Choosing moments to bound the energy of a C₁₂H₁₂ non-Kekulé diradical with one square in the Hubbard model

The molecule is C₁₂H₁₂, with the SMILES [CH2]C=CC(=CC([CH2])=C)C1=CC=C1. Its 12 carbons, numbered in that order, have one π orbital each, and the 12 bonds are 1–2–…–7, 9–10–11–12, 4–9, 6–8 and 9–12. The Hamiltonian is H = −t Σ hᵢⱼ + U Σ nᵢ↑nᵢ↓, where hᵢⱼ = Σσ (c†ᵢσ cⱼσ + h.c.) hops along a bond. Here t = 1 and U = 1, so energies are in units of t.

E₀ is the lowest energy of this finite lattice model with 12 π electrons. Which of 11 families of constraints raise a lower bound on it most cheaply?

Bounds are rounded outwards (lower ones down, upper ones up), and in the table of candidates, shares between 1.5% and 2% are rounded down. Unless stated otherwise, gaps and percentages come from the printed numbers.

The Hückel levels are ±2.300, ±1.834, ±1.555, ±0.965 and 0 (four times), so 12 free electrons leave an open shell, with four in the four orbitals at 0, at a total of −13.31. With the interaction, the best determinant found, with Sᶻ = 1, gives E₀ ≤ −10.83742, and a Lanczos vector of spin 1 over 853,776 determinants gives E₀ ≤ −10.98354. Their difference, 0.14612, serves as the correlation energy.

A ground state makes the matrix ⟨A†B⟩ positive semidefinite for A, B in any list of operators, and has ⟨A†(Σnᵢ − 12)⟩ = 0, so the least ⟨H⟩ under these conditions is a lower bound. The first list has 1, cᵢσ, nᵢ, nᵢ↑nᵢ↓, cᵢ↑cᵢ↓, the spins Sᵢ and their adjoints. Averaging over spin rotations, particle–hole conjugation and the four permutations of the atoms that preserve H leaves 222 unknown moments, and the bound is −13.30593, which up to rounding is no better than dropping the interaction. No state has the optimal moments found. They make atom 6 empty, single and double with probabilities p₀ = 0.000, p₁ = 1.000 and p₂ = 0.000, for which Cauchy–Schwarz limits √(⟨h₅₆⟩² + ⟨h₆₇⟩² + ⟨h₆₈⟩²) to √(8p₁)(√p₀ + √p₂) = 0.00, yet they have √(0.952² + 1.228² + 1.228²) = 1.98.

At atom 4 the equations of motion are
  [c₄↑, H] = −c₃↑ − c₅↑ − c₉↑ + n₄↓c₄↑,
  [n₄↓c₄↑, H] = n₄↓c₄↑ − (n₄↓c₃↑ − S⁻₄c₃↓ + c†₃↓c₄↑c₄↓) − (n₄↓c₅↑ − S⁻₄c₅↓ + c†₅↓c₄↑c₄↓) − (n₄↓c₉↑ − S⁻₄c₉↓ + c†₉↓c₄↑c₄↓).
They suggest some of these 11 candidates, each taken together with adjoints, spin-rotated images and i ↔ j:
- Hubbard operators: nᵢ↓cᵢ↑ on the 12 atoms
- bond hops: c†ᵢσ cⱼσ′ on the 12 bonds
- bond pairs: cᵢσ cⱼσ′ on the 12 bonds
- spin-dressed electrons: Sᶻᵢcⱼ↑ + S⁻ᵢcⱼ↓ on the 12 bonds
- charge-dressed electrons: nᵢcⱼ↑ on the 12 bonds
- electron triples: cᵢ↑cᵢ↓cⱼ↑ on the 12 bonds
- assisted hops: Σσ (nᵢ,−σ − ½)c†ᵢσ cⱼσ on the 12 bonds
- distant spin dressings: Sᶻᵢcₖ↑ + S⁻ᵢcₖ↓ on the 13 pairs i, k two bonds apart
- distant pair dressings: c†ₖ↓cᵢ↑cᵢ↓ on the 13 pairs i, k two bonds apart
- three-site operators: the spin-½ parts of c†cc, one factor per atom, on the 15 connected triples
- four-site density matrices: ρ ⪰ 0 on the 17 connected sets of four

Each round tries every candidate left. The table gives the share of the remaining gap that it closes, and in brackets the moments that it adds. Of those that close at least 2% and a third of the round's largest share, the best per added moment is kept. A row ends when its family is kept, and too large means over 3500 moments. We stop after six rounds. Figures for sets whose bounds aren't printed use unrounded values.

candidate | round 1 | round 2 | round 3 | round 4 | round 5 | round 6
Hubbard operators | 79% (68)
bond hops | 63% (222) | 1% (222) | 3% (210) | 1% (189) | 9% (90) | 5% (90)
bond pairs | 36% (80) | 0% (80) | 0% (68) | 0% (68) | 8% (18)
spin-dressed electrons | 0% (152) | 71% (218)
charge-dressed electrons | 49% (152) | 8% (218) | 12% (330) | 7% (441) | too large | too large
electron triples | 0% (98) | 0% (89) | 0% (89) | 0% (89) | 4% (45) | 1% (45)
assisted hops | 33% (452) | 0% (443) | 0% (443) | 0% (443) | 4% (377) | 1% (377)
distant spin dressings | 0% (169) | 64% (243) | 36% (390)
distant pair dressings | 0% (185) | 18% (259) | 1.8% (409) | 8% (591) | too large | too large
three-site operators | 0% (936) | 11% (1182) | 48% (1598) | 41% (2042)
four-site density matrices | too large | too large | too large | too large | too large | too large

round | added | moments | largest block | seconds for the kept set | E₀ ≥ | gap/correlation energy
1 | Hubbard operators | 290 | 20 | 0.1 | −11.47064 | 333%
2 | spin-dressed electrons | 508 | 38 | 0.4 | −11.12238 | 95%
3 | distant spin dressings | 898 | 58 | 1.2 | −11.07238 | 61%
4 | three-site operators | 2940 | 121 | 26 | −11.03631 | 36%
5 | bond pairs | 2958 | 121 | 28 | −11.03193 | 33%
6 | bond hops | 3048 | 121 | 29 | −11.02948 | 31%

The spin-dressed electrons work together with the Hubbard operators: they raise the bound by under 0.001 in round 1, but by 0.34826 in round 2. Once the spin-dressed electrons are in, the gain from distant spin dressings falls from 0.313 to 0.05000. Leaving one family out of the final set multiplies its gap by 2.4 (Hubbard operators), 2.7 (spin-dressed electrons), 1.37 (distant spin dressings), 1.88 (three-site operators), 1.04 (bond pairs) and 1.05 (bond hops).

Here are some uncertified moments of the optima found, beside the symmetry-averaged trial state's. Spin correlations are left out where the energy needn't fix them yet.

moment | round 1 | round 2 | round 6 | trial state
⟨n₁↑n₁↓⟩ | 0.128 | 0.156 | 0.166 | 0.172
⟨n₂↑n₂↓⟩ | 0.202 | 0.206 | 0.210 | 0.212
⟨n₃↑n₃↓⟩ | 0.139 | 0.173 | 0.181 | 0.187
⟨n₄↑n₄↓⟩ | 0.206 | 0.215 | 0.220 | 0.223
⟨n₅↑n₅↓⟩ | 0.127 | 0.164 | 0.171 | 0.179
⟨n₆↑n₆↓⟩ | 0.212 | 0.215 | 0.219 | 0.222
⟨n₇↑n₇↓⟩ | 0.083 | 0.115 | 0.123 | 0.127
⟨h₁₂⟩ | 1.526 | 1.513 | 1.522 | 1.537
⟨h₂₃⟩ | 1.169 | 1.171 | 1.161 | 1.151
⟨h₃₄⟩ | 1.054 | 1.064 | 1.070 | 1.069
⟨h₄₅⟩ | 1.149 | 1.142 | 1.139 | 1.138
⟨h₄₉⟩ | 0.993 | 1.000 | 0.993 | 0.995
⟨h₅₆⟩ | 0.949 | 0.977 | 0.976 | 0.965
⟨h₆₇⟩ | 1.210 | 1.188 | 1.190 | 1.196
⟨S₁·S₂⟩ | – | −0.295 | −0.294 | −0.296
⟨S₂·S₃⟩ | – | −0.183 | −0.169 | −0.164
⟨S₃·S₄⟩ | – | −0.144 | −0.142 | −0.140
⟨S₄·S₅⟩ | – | −0.166 | −0.161 | −0.159
⟨S₄·S₉⟩ | – | −0.127 | −0.123 | −0.121
⟨S₅·S₆⟩ | – | −0.129 | −0.120 | −0.116

With the multipliers checked in interval arithmetic, the families kept give −11.02948 ≤ E₀ ≤ −10.98354. For other values of U, here is the bracket with the first list and Hubbard operators, and the share of it that one more family closes. Families that would need 1800 moments or more in the original model are left out.

U | 2 | 4 | 8 | 16
E₀ ≤ | −9.081 | −6.402 | −3.780 | −2.003
E₀ ≥ | −9.948 | −7.670 | −5.030 | −2.842
bond hops | 5% | 8% | 6% | 4%
bond pairs | 0% | 0% | 0% | 0%
spin-dressed electrons | 67% | 61% | 60% | 62%
charge-dressed electrons | 12% | 16% | 18% | 16%
electron triples | 0% | 0% | 0% | 0%
assisted hops | 0% | 0% | 0% | 0%
distant spin dressings | 56% | 45% | 28% | 14%
distant pair dressings | 10% | 4% | 1% | 0.1%
three-site operators | 13% | 14% | 11% | 5%